The lowest G level of three bosons on a centre of charge 4, by projecting the repulsion

Three identical spinless bosons of unit mass and charge −1 move around a fixed charge Z = 4. In the continuum and in atomic units, H = Σᵢ(pᵢ²/2 − 4/rᵢ) + Σᵢ<ⱼ 1/rᵢⱼ. The sector G has L = 4 and even parity, with multiplets at E₁ ≤ E₂ ≤ …. Enclose E₁.

Bounds and ranges are rounded outwards (lower ends down, upper ends up), with levels without repulsion and the blocks' levels rounded down. The shares kept and each step's gap come from the printed numbers.

Without repulsion the orbitals lie at −8/n², and G begins with 1s²5g at −16.32; 1s²6g at −16.223. So E₁ ≥ −16.32. As Z → ∞ the lowest level becomes 1s²5g. The hydrogenic Slater integrals of 1s²5g, in units of Z, are F⁰ = 5/8 for 1s²; F⁰ = 0.04000, G⁴ = 325/3265173504 for 1s5g.

For a projector P on pair functions, Cauchy–Schwarz gives 1/r₁₂ ≥ P(P r₁₂ P)⁻¹P (Bazley). With a single function this replaces ⟨1/r₁₂⟩ by 1/⟨r₁₂⟩. At Z = 4 the three pairs of 1s²5g G are:
pair | number | ⟨1/r₁₂⟩ | ⟨r₁₂⟩ | share kept
1s² S | 1 | F⁰ = 2.500 | 0.5469 | 73%
1s5g G | 2 | F⁰ + G⁴/9 = 0.1600 | 6.885 | 91%
Summed over pairs, that keeps 2.12 of a repulsion of 2.82.

Let P cover all pairs from 1s, 5g, so that a boson outside this set feels no repulsion. Lower all omitted orbitals of each l to the first of them, written for instance ≥6g (Fox). This comparison Hamiltonian splits into blocks. The inner block, with all three in the set, has four states, starting at −14.201. The others have infinitely degenerate levels. Here are the lowest few, one for each symmetry of the core, which is named by its largest component:
1s² S + ≥6g: −14.172 − 8/36 ≥ −14.395
1s + ≥2p, ≥4f: −8.000 − 8/4 − 8/16 ≥ −10.500
The first undercuts −14.201, so E₁ ≥ −14.395.

Next we add hydrogenic shells or compact orbitals r^(l+j) exp(−8r), j = 0, 1, …, whose one-boson levels are also replaced by lower bounds. Compact (1,1) means one s and one p in all. At each step E₁ lies above the lesser of the two block columns, and below full CI in the same orbitals, all verified in interval arithmetic. Gaps are relative to 2.585, the best CI energy's rise above −16.32, and times leave out the integrals and the other moves.
step | added | states | inner block's lowest level | lowest other block | CI | gap | seconds | other moves tried, and their gaps
1 | 1s, 5g | 4 | −14.201 | S + ≥6g at −14.395 | −13.499 | 35% | 0.08 | –
2 | compact (1,1) | 9 | −13.893 | S + ≥6g at −14.086 | −13.563 | 20% | 0.02 | 6g–7g: 28%
3 | compact (2,2,1) | 34 | −13.770 | S + ≥6g at −13.964 | −13.626 | 13% | 0.04 | 6g–7g: 13%
4 | 6g–7g | 151 | −13.821 | S + ≥8g at −13.866 | −13.706 | 6.2% | 0.07 | –
5 | compact (3,3,2,1) | 358 | −13.784 | S + ≥8g at −13.829 | −13.727 | 3.9% | 0.3 | 8g–9g: 4.4%
6 | 8g–9g | 745 | −13.784 | S + ≥10g at −13.784 | −13.727 | 2.2% | 0.2 | compact (5,4,3,2): 3.1%
7 | compact (5,4,3,2) | 1380 | −13.770 | S + ≥10g at −13.770 | −13.734 | 1.4% | 0.2 | 10g: 2.2%
8 | compact (7,6,5,4,3) | 5674 | −13.759 | S + ≥10g at −13.759 | −13.735 | 0.93% | 0.8 | 10g: 1.4%
9 | 10g | 6623 | −13.759 | S + ≥11g at −13.746 | −13.735 | 0.93% | 0.9 | –
Step 4 moves the limiting block's ≥6g to ≥8g, worth 8(1/36 − 1/64) = 0.0972, and the bound, now set by S + ≥8g, gains 0.098. Step 6 moves the limiting block's ≥8g to ≥10g, worth 8(1/64 − 1/100) = 0.0450, and the bound, now set by the inner block, gains 0.045. Thus −13.759 ≤ E₁ ≤ −13.735, from step 9.

These diagnostics are uncertified, and use unrounded values. The last CI state's repulsion of 2.35 comes mainly from the pair symmetries below. The fourth column is the share that the projection misses in each step's own CI state. The last is how far the lowest inner level, whichever state that then is, falls if this symmetry's repulsion is dropped.
symmetry | pairs | repulsion | missed at steps 1–9 | fall
S | 1.00 | 2.19 | 27%, 6.4%, 2.8%, 2.8%, 2.0%, 2.0%, 1.5%, 1.0%, 1.0% | 2.32
G | 2.00 | 0.160 | 9.2%, 9.2%, 9.2%, 0.10%, 0.11%, 0.067%, 0.069%, 0.069%, 0.069% | 0.240
In all 0.023 is missed, 99.5% of it in S pairs, against a last gap of 0.024. Traces aside, the CI state (in brackets, the inner block's) has 1.998 (1.998) s, 0.002 (0.002) p and 1.000 (1.000) g bosons, and in unscreened orbitals it includes 57% (57%) 1s²6g, 27% (27%) 1s²5g, 14% (14%) 1s²7g and 0.36% (0.35%) 1s²8g.

The G continuum starts at the lowest S level of two bosons, which a separate calculation puts in [−13.656, −13.655]. So E₁ is bound by 0.079 to 0.104. With the inner block's next level in place of its lowest, the best step gives only E₂ ≥ −13.746, which proves no gap above E₁.

Beyond first order, Δ = E₁ + (51/50)Z² − 0.70500Z lies in [−0.259, −0.235]. Projection and CI at other charges give:
Z = 6 (1s, 5g–8g + 25 compact): E₁ in [−32.767, −32.725], Δ in [−0.277, −0.235]
Z = 10 (1s, 5g–7g + 25 compact): E₁ in [−95.265, −95.184], Δ in [−0.315, −0.234]